Power iteration with two-sided bounds for the spin-1/2 XXZ model on a graph of seven sites and 15 bonds

The bonds ⟨ij⟩ are 1–2, 1–3, 1–4, 1–5, 2–3, 2–4, 2–5, 3–6, 3–7, 4–5, 4–6, 4–7, 5–6, 5–7, 6–7. H = Σ J [Δ SᵢᶻSⱼᶻ − SᵢˣSⱼˣ − SᵢʸSⱼʸ], in the sector whose total Sᶻ is N below its maximum. Enclose the lowest eigenvalue E₀ for
  (a) N = 3; J = 16 on 4–5, 4 on 1–2, 6–7 and 8 elsewhere; Δ = 1
  (b) N = 3; J = 4; Δ = 1
  (c) N = 3; J = 4; Δ = 0

Bounds are rounded outwards (lower ones down, upper ones up). Percentages come from the rounded numbers as printed.

(a) No off-diagonal element is positive, so by Perron–Frobenius some ground state is nonnegative and has every symmetry. Up to the site permutations (1 6 2 7), (1 2) and (4 5), the amplitudes (with their weights) are ψ₁ on ↓↓↓↑↑↑↑ (2), ψ₂ on ↓↓↑↓↑↑↑ (4), ψ₃ on ↓↓↑↑↑↓↑ (4), ψ₄ on ↓↑↓↓↑↑↑ (8), ψ₅ on ↓↑↓↑↑↓↑ (4), ψ₆ on ↓↑↑↓↓↑↑ (4), ψ₇ on ↓↑↑↓↑↓↑ (8), ψ₈ on ↑↑↓↓↓↑↑ (1). The weight w counts the configurations that share an amplitude. H is symmetric for the squared norm Σ wψ², and ⟨H⟩ = Σ wψ(Hψ)/Σ wψ². On the amplitudes, H acts as
  (Hψ)₁ = 6ψ₁ − 8ψ₃ − 16ψ₄
  (Hψ)₂ = −10ψ₂ − 8ψ₃ − 8ψ₄ − 8ψ₆
  (Hψ)₃ = −4ψ₁ − 8ψ₂ − 10ψ₃ − 8ψ₅ − 16ψ₇
  (Hψ)₄ = −4ψ₁ − 4ψ₂ − 18ψ₄ − 8ψ₅ − 8ψ₇ − 4ψ₈
  (Hψ)₅ = −8ψ₃ − 16ψ₄ − 2ψ₅
  (Hψ)₆ = −8ψ₂ − 2ψ₆ − 16ψ₇ − 4ψ₈
  (Hψ)₇ = −8ψ₃ − 8ψ₄ − 8ψ₆ − 18ψ₇
  (Hψ)₈ = −32ψ₄ − 16ψ₆ − 18ψ₈

For any positive ψ, E₀ lies between the least and the greatest ratio Hψ/ψ (Collatz–Wielandt), taken entry by entry. A well-chosen constant minus H amplifies the ground state. Apply −H repeatedly, removing common factors. Each row gives valid bounds, rounded outwards, with the first entry that sets each, and the best are kept:
ψ | Hψ | least ratio | greatest ratio
(1, 1, 1, 1, 1, 1, 1, 1) | (−18, −34, −46, −46, −26, −30, −42, −66) | −66.0000 (ψ₈) | −18.0000 (ψ₁)
(9, 17, 23, 23, 13, 15, 21, 33) | (−498, −658, −842, −922, −578, −634, −866, −1570) | −55.3334 (ψ₁) | −36.6086 (ψ₃)
(249, 329, 421, 461, 289, 317, 433, 785) | (−9250, −12882, −17078, −19526, −11322, −13334, −17386, −33954) | −43.2536 (ψ₈) | −37.1485 (ψ₁)
The last ψ has ⟨H⟩ = −239205190/5818275 ≤ −41.1127.

Hence −43.2536 ≤ E₀ ≤ −41.1127, a gap of 9.3% of the trial energy's depth below the best unsymmetrized configuration (at −18). Numerically (uncertified) E₀ ≈ −41.1990, so the lower bound has 96% of the slack.

(b) Now
  (Hψ)₁ = 3ψ₁ − 4ψ₃ − 8ψ₄
  (Hψ)₂ = −ψ₂ − 4ψ₃ − 4ψ₄ − 4ψ₆
  (Hψ)₃ = −2ψ₁ − 4ψ₂ − 7ψ₃ − 4ψ₅ − 8ψ₇
  (Hψ)₄ = −2ψ₁ − 2ψ₂ − 7ψ₄ − 4ψ₅ − 4ψ₇ − 2ψ₈
  (Hψ)₅ = −4ψ₃ − 8ψ₄ − 5ψ₅
  (Hψ)₆ = −4ψ₂ − 3ψ₆ − 8ψ₇ − 2ψ₈
  (Hψ)₇ = −4ψ₃ − 4ψ₄ − 4ψ₆ − 9ψ₇
  (Hψ)₈ = −16ψ₄ − 8ψ₆ − 9ψ₈

Apply 1 − H repeatedly:
ψ | Hψ | least ratio | greatest ratio
(1, 1, 1, 1, 1, 1, 1, 1) | (−9, −13, −25, −21, −17, −17, −21, −33) | −33.0000 (ψ₈) | −9.0000 (ψ₁)
(5, 7, 13, 11, 9, 9, 11, 17) | (−125, −139, −253, −215, −185, −177, −231, −401) | −25.0000 (ψ₁) | −19.4615 (ψ₃)
(65, 73, 133, 113, 97, 93, 121, 209) | (−1241, −1429, −2709, −2357, −1921, −1957, −2445, −4433) | −21.2106 (ψ₈) | −19.0923 (ψ₁)
The last ψ has ⟨H⟩ = −8917123/435715 ≤ −20.4654.

Hence −21.2106 ≤ E₀ ≤ −20.4654, a gap of 6.5% of the trial energy's depth below the best unsymmetrized configuration (at −9). Numerically E₀ ≈ −20.4847, so the lower bound has 97% of the slack.

(c) Now
  (Hψ)₁ = −4ψ₃ − 8ψ₄
  (Hψ)₂ = −2ψ₂ − 4ψ₃ − 4ψ₄ − 4ψ₆
  (Hψ)₃ = −2ψ₁ − 4ψ₂ − 2ψ₃ − 4ψ₅ − 8ψ₇
  (Hψ)₄ = −2ψ₁ − 2ψ₂ − 4ψ₄ − 4ψ₅ − 4ψ₇ − 2ψ₈
  (Hψ)₅ = −4ψ₃ − 8ψ₄ − 4ψ₅
  (Hψ)₆ = −4ψ₂ − 2ψ₆ − 8ψ₇ − 2ψ₈
  (Hψ)₇ = −4ψ₃ − 4ψ₄ − 4ψ₆ − 6ψ₇
  (Hψ)₈ = −16ψ₄ − 8ψ₆

Apply 5 − H repeatedly:
ψ | Hψ | least ratio | greatest ratio
(1, 1, 1, 1, 1, 1, 1, 1) | (−12, −14, −20, −18, −16, −16, −18, −24) | −24.0000 (ψ₈) | −12.0000 (ψ₁)
(17, 19, 25, 23, 21, 21, 23, 29) | (−284, −314, −428, −398, −368, −360, −414, −536) | −18.4828 (ψ₈) | −16.5263 (ψ₂)
(369, 409, 553, 513, 473, 465, 529, 681) | (−6316, −6942, −9604, −8978, −8208, −8160, −9298, −11928) | −17.5766 (ψ₇) | −16.9731 (ψ₂)
The last ψ has ⟨H⟩ = −152287320/8732339 ≤ −17.4394.

Hence −17.5766 ≤ E₀ ≤ −17.4394, a gap of 0.79% of the trial energy's depth below the best unsymmetrized configuration (at 0). Numerically E₀ ≈ −17.4415, so the lower bound has 98% of the slack.